Ground-state phase diagram of the Ising model on the fcc lattice

The infinite fcc lattice consists of the integer points (x, y, z) with x + y + z even, with metric R² = x² + y² + z². Each site has a spin σ = ±1, and H = Σ J σᵢσⱼ − Σ h σᵢ, counting each pair once, with couplings labelled by symmetry class.

class | R² | example | pairs per site
1 | 2 | (0,0,0) to (1,1,0) | 6
3 | 6 | (0,0,0) to (2,1,1) | 12

Bound the ground-state energy per site, E₀, for all real J₁, J₃ and h.

With spatial averages M = ⟨σ⟩ and C = ⟨σᵢσⱼ⟩, the energy per site is E = −hM + 6J₁C₁ + 12J₃C₃. An inequality that holds in every state of a small cluster can be averaged over all the cluster's symmetry images. That makes it a linear constraint on these moments in any configuration, periodic or not. Below, a, b, c, … are the values on a cluster's sites, in order, and brackets give the classes of their pairs. A star marks the image under reversal of all spins.

On the pair a (0,0,0), b (2,1,1) [in class 3], L₁ = ⟨(1−a)(1−b)⟩ = 1 − 2M + C₃ ≥ 0.
On (0,0,0), (1,1,0) [in class 1], L₂ = ⟨(1−a)(1−b)⟩ = 1 − 2M + C₁ ≥ 0.
On the triangle a (0,0,0), b (1,1,0), c (−1,0,1) [ab, ac in class 1; bc in 3], ⟨(b+c−a)²⟩ = 3 − 4C₁ + 2C₃ ≥ 1, as the sum is odd, so L₃ = 1 − 2C₁ + C₃ ≥ 0.
On (1,2,−1), (0,0,0), (2,1,1) [all pairs in class 3], (a+b+c)² ≥ 1 gives L₄ = 1 + 3C₃ ≥ 0.
On (2,0,0), (1,1,0), (0,−1,1) [ab in 1; ac, bc in 3], (a+b−c)² ≥ 1 gives L₅ = 1 + C₁ − 2C₃ ≥ 0.
On the regular tetrahedron a (0,0,0), b (1,1,0), c (1,0,1), d (0,1,1) [all pairs in class 1], ⟨(a+b+c+d−1)²⟩ = 5 − 8M + 12C₁ ≥ 1, so L₆ = 1 − 2M + 3C₁ ≥ 0.
On the centred triangle a (0,1,−1), b (−1,−1,0), c (0,0,0), d (1,0,1) [ac, bc, cd in 1; ab, ad, bd in 3], ⟨(a+b−c+d−1)²⟩ = 5 − 4M − 6C₁ + 6C₃ ≥ 1, so L₇ = 2 − 2M − 3C₁ + 3C₃ ≥ 0.
On the tetrahedron a (0,−1,−1), b (2,0,0), c (1,1,0), d (1,0,1) [bc, bd, cd in 1; ab, ac, ad in 3], ⟨(b+c+d−a−1)²⟩ = 5 − 4M + 6C₁ − 6C₃ ≥ 1, so L₈ = 2 − 2M + 3C₁ − 3C₃ ≥ 0.
On the sites of L₈, ⟨(a+b+c+d−1)²⟩ = 5 − 8M + 6C₁ + 6C₃ ≥ 1, so L₉ = 2 − 4M + 3C₁ + 3C₃ ≥ 0.

These and their starred images enclose a polytope with 11 vertices, listed here up to reversal. As E is linear, its least value at a vertex bounds E₀ from below.

vertex | k with Lₖ = 0 | M | C₁ | C₃ | E
I | 1, 2, 3, 5, 7, 8 | 1 | 1 | 1 | 6J₁ + 12J₃ − h
II | 4, 6, 6*, 9, 9* | 0 | −1/3 | −1/3 | −2J₁ − 4J₃
III | 1, 4, 7, 9 | 1/3 | 1/9 | −1/3 | (2J₁ − 12J₃ − h)/3
IV | 2, 6, 8 | 1/2 | 0 | 1/3 | (8J₃ − h)/2
V | 1, 2, 6, 9 | 1/2 | 0 | 0 | −h/2
VI | 3, 4, 7, 7* | 0 | 1/3 | −1/3 | 2J₁ − 4J₃
VII | 5, 6, 6*, 8, 8* | 0 | −1/3 | 1/3 | 4J₃ − 2J₁

Periodic structures realize these:
I: σ = +1 everywhere.
II: σ = −1 only where y ≡ 0 mod 2 (2-site cell, L1₀ order).
III: σ = −1 only where z ≡ 0 mod 3 (3-site cell).
IV: σ = −1 only where 2x + z ≡ 0 mod 4 (4-site cell, D0₂₂ order).
V: σ = −1 only at (0,0,0), with periods (2,0,0), (0,2,0), (0,0,2) (4-site cell, L1₂ order).
VI: σ = −1 only where z ≡ 0, 1 mod 4 (4-site cell).
VII: σ = −1 only where 2x + z ≡ 0, 1 mod 4 (4-site cell, chalcopyrite-like order).

As all 11 are realized, the bound is always exact. A realized vertex is a ground state wherever no adjacent vertex (in brackets) is lower:
I: h ≥ 0 (I*), h ≥ 8J₁ + 24J₃ (III), h ≥ 12J₁ + 16J₃ (IV), h ≥ 12J₁ + 24J₃ (V), h ≥ 4J₁ + 16J₃ (VI), h ≥ 8J₁ + 8J₃ (VII).
II: 8J₁ ≥ h (III), 8J₁ + h ≥ 0 (III*), 4J₁ + 8J₃ ≥ h (V), 4J₁ + 8J₃ + h ≥ 0 (V*), J₃ ≥ 0 (VII).
III: 8J₁ + 24J₃ ≥ h (I), h ≥ 8J₁ (II), 24J₃ ≥ 4J₁ + h (V), 4J₁ + h ≥ 0 (VI).
IV: 12J₁ + 16J₃ ≥ h (I), J₃ ≤ 0 (V), h ≥ 4J₁ (VII).
V: 12J₁ + 24J₃ ≥ h (I), h ≥ 4J₁ + 8J₃ (II), 4J₁ + h ≥ 24J₃ (III), J₃ ≥ 0 (IV).
VI: 4J₁ + 16J₃ ≥ h (I), 4J₁ + 16J₃ + h ≥ 0 (I*), 4J₁ + h ≤ 0 (III), h ≥ 4J₁ (III*).
VII: 8J₁ + 8J₃ ≥ h (I), 8J₁ + 8J₃ + h ≥ 0 (I*), J₃ ≤ 0 (II), 4J₁ ≥ h (IV), 4J₁ + h ≥ 0 (IV*).

The last table starts from the box in which each moment has its own range, and admits the Lₖ by cluster size. It counts the region's vertices and those that a structure realizes. The searches whose results were kept took 0.01 s, with candidate clusters and inequalities already listed.

inequalities | vertices | realized | relative volume
none | 8 | 2 | 9.39
up to 2 sites | 5 | 2 | 3.13
up to 3 sites | 8 | 2 | 1.30
up to 4 sites | 11 | 11 | 1.00